Proving the ground-state spin of a seven-site cluster with 13 bonds as a site energy varies

The seven sites have one orbital each, and the 13 bonds are 1–2–3–4–5, 6–7, 1–3, 1–4, 1–5, 2–4, 2–5, 2–6, 2–7 and 3–5. The Hamiltonian is H = −Σ tᵢⱼhᵢⱼ + U Σ nᵢ↑nᵢ↓, where hᵢⱼ = Σσ (c†ᵢσ cⱼσ + h.c.) hops along a bond. The hopping tᵢⱼ is 0.5 on 6–7, and 1 on the other bonds, with U = 6.

Let H(λ) be this Hamiltonian with the energy of sites 1, 3 and 4 lowered by λ. E(S) is the finite model's lowest energy with seven electrons and total spin S. Which spin is lowest at each point of 1 ≤ λ ≤ 6?

Lower bounds are rounded down, intervals where the spin is proved are rounded inwards, and those that contain a crossing outwards. Percentages come from the printed intervals.

Values on a grid prove nothing in between, but each E is a minimum of functions linear in λ, and so is concave. It therefore lies above the chord through any two lower bounds, between their points, and below the straight line ⟨H(λ)⟩ of any one trial state, whose slope is that state's occupation of the shifted sites, with a minus sign. The lower bounds below come from verified Cholesky factorizations (the numbers of multiplets are 784 for S = 1/2 and 392 for S = 3/2; 2.1 s in all), and the lines from the lowest state at each point, rounded upwards.

λ | E(1/2) ≥ | line above E(1/2) | E(3/2) ≥ | line above E(3/2) | other spins ≥
1 | −6.0877 | −3.078 − 3.0095λ | −5.9837 | −2.8515 − 3.1321λ | −5.4466
1.8 | −8.5128 | −3.0133 − 3.0552λ | −8.5136 | −2.7634 − 3.1945λ | −8.0416
2 | −9.1252 | −2.9869 − 3.0691λ | −9.1542 | −2.7299 − 3.2121λ | −8.7007
3 | −12.3634 | −2.265 − 3.366λ | −12.4281 | −1.7449 − 3.561λ | −12.0662
4 | −15.8048 | −1.7252 − 3.5198λ | −16.0527 | −1.3171 − 3.6838λ | −15.5583
5 | −19.6797 | 0.9787 − 4.1316λ | −19.7854 | −0.9046 − 3.7761λ | −19.1728
5.25 | −20.7236 | 1.4251 − 4.2187λ | −20.7318 | −0.8114 − 3.7943λ | −20.0932
6 | −23.9735 | 2.6407 − 4.4356λ | −23.5952 | −0.5603 − 3.8391λ | −22.8884

The lines above E(3/2) from λ = 4 and 5 meet at λ ≈ 4.469122, at a height of −17.7805. The nearest rival chord, under E(1/2), is at −17.6226 there and clears both ends too, so S = 3/2 on that whole interval. Between λ = 1 and 1.8, the chord under E(3/2) minus the line −3.078 − 3.0095λ above E(1/2) goes from 0.1038 to −0.0185, which gives S = 1/2 from 1 up to 1.678. Between λ = 5.25 and 6, the chord under E(1/2) minus the line −0.8114 − 3.7943λ above E(3/2) goes from 0.007875 to −0.3963, which gives S = 3/2 from 5.25 up to 5.264. The points were chosen one at a time, each near the middle of a long stretch that was still open. Using every interval's chords and the lines from its two ends, they decide this much:

point added | proved | share of the range left open
1 and 6 | S = 1/2 on (1, 1.2) and (5.59, 6) | 88%
4 | S = 1/2 on (1, 1.29) and (5.44, 6); S = 3/2 on (3.45, 4.61) | 60%
2 | S = 1/2 on (1, 1.71) and (5.44, 6); S = 3/2 on (1.84, 2.22) and (3.29, 4.61) | 41%
3 | S = 1/2 on (1, 1.71) and (5.44, 6); S = 3/2 on (1.84, 4.61) | 19%
5 | S = 1/2 on (1, 1.71) and (5.33, 6); S = 3/2 on (1.84, 5.2) | 5.2%
5.25 | S = 1/2 on (1, 1.71) and (5.28, 6); S = 3/2 on (1.84, 5.26) | 3.0%
1.8 | S = 1/2 on (1, 1.791) and (5.272, 6); S = 3/2 on (1.796, 5.264) | 0.26%

The doublet and the quartet cross somewhere in 1.791 ≤ λ ≤ 1.796. At λ = 1.8 their lines' slopes are −3.0552 and −3.1945, so raising λ favours the quartet. The quartet and the doublet cross somewhere in 5.264 ≤ λ ≤ 5.272. At λ = 5.25 their lines' slopes are −3.7943 and −4.2187, so raising λ favours the doublet.